Replacing the long-range repulsion in a 12-dot piece of the triangular lattice by a short-range lower bound

The dots, with one orbital each, lie on a triangular grid:

   1   2
 3   4   5       6
   7   8   9  10  11
            12

The 20 nearest-neighbour bonds are 1–2, 3–4–5, 7–8–9–10–11, 1–3, 1–4, 2–4, 2–5, 3–7, 4–7, 4–8, 5–8, 5–9, 6–10, 6–11, 9–12 and 10–12. The Hamiltonian is H = −t Σ hᵢⱼ + U Σ nᵢ↑nᵢ↓ + Σ Vᵢⱼnᵢnⱼ, where hᵢⱼ = Σσ (c†ᵢσ cⱼσ + h.c.) hops along a bond. Here t = 1 and U = 8, so energies are in units of t. The last sum has each pair of dots once. At r spacings apart, Vᵢⱼ is 2/r rounded to 0.01.

E₀ is the lowest energy of this finite extended Hubbard model with four electrons. How much of the repulsion can a short-range model keep, while staying below it as an operator?

Bounds are rounded outwards (lower ones down, upper ones up), and the uniform repulsion W is rounded down. Errors come from the printed numbers.

Up to one-body terms the repulsion is ½Σᵢⱼ Vᵢⱼnᵢnⱼ, with Vᵢᵢ = U. Some of its rows are:
dot 1: 8.00, 2.00, 2.00, 2.00, 1.15, 0.55, 1.15, 1.00, 0.76, 0.58, 0.46, 0.55
dot 2: 2.00, 8.00, 1.15, 2.00, 2.00, 0.76, 1.00, 1.15, 1.00, 0.76, 0.58, 0.67
dot 3: 2.00, 1.15, 8.00, 2.00, 1.00, 0.50, 2.00, 1.15, 0.76, 0.55, 0.44, 0.58
dot 4: 2.00, 2.00, 2.00, 8.00, 2.00, 0.67, 2.00, 2.00, 1.15, 0.76, 0.55, 0.76
dot 5: 1.15, 2.00, 1.00, 2.00, 8.00, 1.00, 1.15, 2.00, 2.00, 1.15, 0.76, 1.00
dot 6: 0.55, 0.76, 0.50, 0.67, 1.00, 8.00, 0.55, 0.76, 1.15, 2.00, 2.00, 1.00

Put xᵢ = nᵢ − ρᵢ, with ρ = (0.32, 0.25, 0.33, 0.44, 0.22, 0.38, 0.27, 0.23, 0.32, 0.45, 0.44, 0.35) rounded from the density of H's numerical ground state, so that Σxᵢ = 0; all eigenvalues below are on such neutral vectors. If V − W is positive semidefinite on them, dropping ½x·(V − W)x can only lower the energy. This is Onsager's argument, and it leaves the repulsion W and a one-body potential. The simpler model's ground state, tried in the full H, also gives an upper bound. A uniform on-site W can be as large as V's least eigenvalue, 5.254, whose charge pattern is (0.08, −0.02, 0.18, −0.43, 0.30, −0.09, −0.13, 0.41, −0.59, 0.36, −0.13, 0.07). With W = 5.25, the dropped term's mean in H's numerical ground state is spread over V's eigenvectors as follows.

eigenvalue v | ⟨x²⟩ along it | ½(v − 5.25)⟨x²⟩
5.254 | 0.3092 | 0.001
5.296 | 0.2622 | 0.006
5.628 | 0.3529 | 0.067
5.652 | 0.3269 | 0.066
5.838 | 0.2672 | 0.079
5.948 | 0.3359 | 0.117
6.117 | 0.3107 | 0.135
7.189 | 0.2125 | 0.206
7.859 | 0.2001 | 0.261
8.505 | 0.1678 | 0.273
11.622 | 0.0433 | 0.138

A small semidefinite program then chooses, for each of two ranges, a W that is positive semidefinite on neutral vectors and makes that mean nearly least, and V − W ⪰ 0 is checked exactly after rounding. The table has each entry where some W isn't 0.

dot or pair | V | W on-site | W up to one bond
1 | 8.00 | 5.33 | 6.70
2 | 8.00 | 5.35 | 6.74
3 | 8.00 | 5.21 | 6.77
4 | 8.00 | 5.44 | 6.62
5 | 8.00 | 4.97 | 6.43
6 | 8.00 | 5.83 | 7.08
7 | 8.00 | 5.60 | 6.82
8 | 8.00 | 5.03 | 6.36
9 | 8.00 | 5.08 | 6.12
10 | 8.00 | 5.32 | 6.67
11 | 8.00 | 5.93 | 7.06
12 | 8.00 | 6.03 | 6.33
1–2 | 2.00 | 0 | 0.91
1–3 | 2.00 | 0 | 0.86
1–4 | 2.00 | 0 | 0.80
2–4 | 2.00 | 0 | 0.81
2–5 | 2.00 | 0 | 0.84
3–4 | 2.00 | 0 | 0.81
3–7 | 2.00 | 0 | 0.95
4–5 | 2.00 | 0 | 0.72
4–7 | 2.00 | 0 | 0.78
4–8 | 2.00 | 0 | 0.68
5–8 | 2.00 | 0 | 0.73
5–9 | 2.00 | 0 | 0.53
6–10 | 2.00 | 0 | 0.96
6–11 | 2.00 | 0 | 1.19
7–8 | 2.00 | 0 | 0.83
8–9 | 2.00 | 0 | 0.55
9–10 | 2.00 | 0 | 0.57
9–12 | 2.00 | 0 | 0.52
10–11 | 2.00 | 0 | 1.00
10–12 | 2.00 | 0 | 0.65

Each interacting model's energy is certified by Cholesky factorization in every spin sector, in about 2.1 s. The best determinant found, which breaks spin symmetry with |n↑ − n↓| up to 0.43, gives −4.238, which is 0.779 above the last row's upper bound. Errors are measured from that bound, as shares of this correlation energy.

W | largest eigenvalue of V − W | dropped term's mean in H's state | Σ⟨nᵢ↑nᵢ↓⟩ in the simpler model | E₀ ≥ | E₀ ≤ | lower bound's error
none (Hartree) | 11.62 | 8.668 | 0.35 | −14.501 | −3.299 | 1217%
uniform on-site | 6.37 | 1.349 | 0.12 | −6.439 | −4.926 | 183%
on-site | 6.09 | 1.072 | 0.11 | −6.173 | −4.910 | 148%
up to one bond | 2.61 | 0.278 | 0.10 | −5.303 | −5.009 | 37%
all of V | 0.00 | 0.000 | 0.10 | −5.018 | −5.017 | –

Cutting V off in the fluctuations x, while keeping the one-body potential, isn't safe. Taking U alone or U and the bonds' Vᵢⱼ as W leaves least eigenvalues of −2.75 and −2.94 in V − W, and gives energies of about −2.597 and −4.757, both above E₀.